Stretching zero-point energy of trifluorosilane

Consider the 4 bonds of trifluorosilane (SMILES F[SiH](F)F), leaving out all other motion: 1, 2 and 3 are Si–F (1.603 Å, a = 1.78 Å⁻¹); 4 is Si–H (1.465 Å, a = 1.45 Å⁻¹). With Δrᵢ a bond's extension and aᵢ its Morse parameter, let xᵢ = aᵢΔrᵢ ∈ ℝ, pᵢ = −i∂/∂xᵢ and yᵢ = 1 − exp(−xᵢ). Wilson's kinetic matrix and B3LYP/def2-SVP force constants, rounded and without couplings under 0.4%, give symmetric matrices g and f. In cm⁻¹, H = p·gp + y·fy, with

p·gp = 4.72(p₁² + p₂² + p₃²) + 36.4p₄² − 1.2(p₁p₂ + p₁p₃ + p₂p₃) − 1.1(p₁p₄ + p₂p₄ + p₃p₄),
y·fy = 47700(y₁² + y₂² + y₃²) + 38800y₄² + 2200(y₁y₂ + y₁y₃ + y₂y₃) + 790(y₁y₄ + y₂y₄ + y₃y₄).

Bound its lowest eigenvalue E. All claims are about this model, not about experiment.

Bounds, including any figure marked "at least", are rounded outwards (lower ones down, upper ones up); within lower bounds, ε and d·η/2 are rounded up, and the bonds' energies down, while the full N is shrunk slightly. The percentages below come from the printed numbers.

Uncoupled, each bond would be a Morse oscillator with energy √(gᵢᵢfᵢᵢ) − gᵢᵢ/4, in all 3·473.313 + 1179.311 = 2599.250. Since |2gᵢⱼpᵢpⱼ| ≤ ε(gᵢᵢpᵢ² + gⱼⱼpⱼ²) for ε = |gᵢⱼ|/√(gᵢᵢgⱼⱼ), and likewise for f, paying for the cross terms leaves the shares (0.702, 0.702, 0.702, 0.874) of the gᵢᵢ and (0.942, 0.942, 0.942, 0.97) of the fᵢᵢ. So E ≥ 3·385.02 + 1086.27 = 2241.33, and with one quantum in bond 1 the next level is at least 3006.41.

Completing a square with any vector field F(x) gives p·gp ≥ div F − F·g⁻¹F. Take F = N(y − η) for a matrix N with diagonal d, so that div F = Σdᵢ(1 − yᵢ), and put η = f⁻¹d/2. What remains is a quadratic form, and

E ≥ tr N − d·η/2 whenever f − Nᵀg⁻¹N ⪰ 0.

For N = diag(404.6, 404.6, 404.6, 1144.9) that matrix has the pivots 11600, 10000, 6620, 0.331, and E ≥ 2358.7 − 10.77. The choice N = √(gf) makes the matrix vanish. Its trace is half the sum of the harmonic frequencies 835.1, 995.8, 995.8, 2376.8, which before their rounding is at least 2601.787. It has d = (471.26, 471.26, 471.26, 1188.01) and η = (0.00460, 0.00460, 0.00460, 0.0152), whose unrounded values give d·η/2 ≤ 12.264. A rounded version that passes the test exactly is N = [471.25, −26.65, −26.65, −12.42; −26.65, 471.25, −26.65, −12.42; −26.65, −26.65, 471.25, −12.42; −8.14, −8.14, −8.14, 1188], which gives 2589.486.

From above, take the product of exp(−bᵢ(1 − mᵢ)xᵢ + bᵢyᵢ), with b = (100.5, 100.5, 100.5, 32.65) and means ⟨y⟩ = m = (0.00463, 0.00463, 0.00463, 0.0152). Its energy is 1293.44 (kinetic) + 1293.79 (variances) + 12.34 (m·fm). Ritz's method multiplies it by polynomials in y. Each distance below is to the best opposite bound, 2589.54212 or 2589.54312, relative to the anharmonic correction 12.264.

method | bound | distance | time
N diagonal | ≥ 2347.93 | 1970% | 20 ms
N full (16 entries) | ≥ 2589.523 | 0.16% | 5 ms
degree 0 (1 function) | ≤ 2599.6 | 82% | 20 ms
degree 2 (15 functions) | ≤ 2589.71 | 1.4% | 20 ms
degree 4 (70 functions) | ≤ 2589.5462 | 0.033% | 30 ms
degree 6 (210 functions) | ≤ 2589.54312 | 0.0082% | 60 ms

Temple's inequality, with the variance 0.4120 at degree 6 and the next level's bound 3006.41, gives E ≥ 2589.54212. That beats the full N. So 2589.54212 ≤ E ≤ 2589.54312 for trifluorosilane, and the uncoupled value is too high by at least 9.7.

Forcing some entries of N to zero, and maximizing its trace again, shows what the 2 kinds of pair with the largest |NᵢⱼNⱼᵢ| are worth; the loss is the fall in the lower bound. Couplings are relative to the geometric mean of the diagonal, and the correlation of the y's is the Ritz state's.

pairs | bonds | in g | in f | correlation | loss
(1,2) (1,3) (2,3) | Si–F, Si–F | −0.127 | 0.023 | −0.077 | 160
(1,4) (2,4) (3,4) | Si–F, Si–H | −0.042 | 0.009 | −0.023 | 48

For other masses, recalculate the full N, and the Ritz value at degree 6 with b and m adapted to the new g. A deuteron on bond 4 makes g₄₄ = 18.83 and 2259.280 ≤ E ≤ 2259.302.

Gaps and ratios use the printed bounds unless stated. Intermediate decimals and uncertified values are each rounded from full precision. The final lower bound is from Temple's inequality. The rounded N that is printed proves less.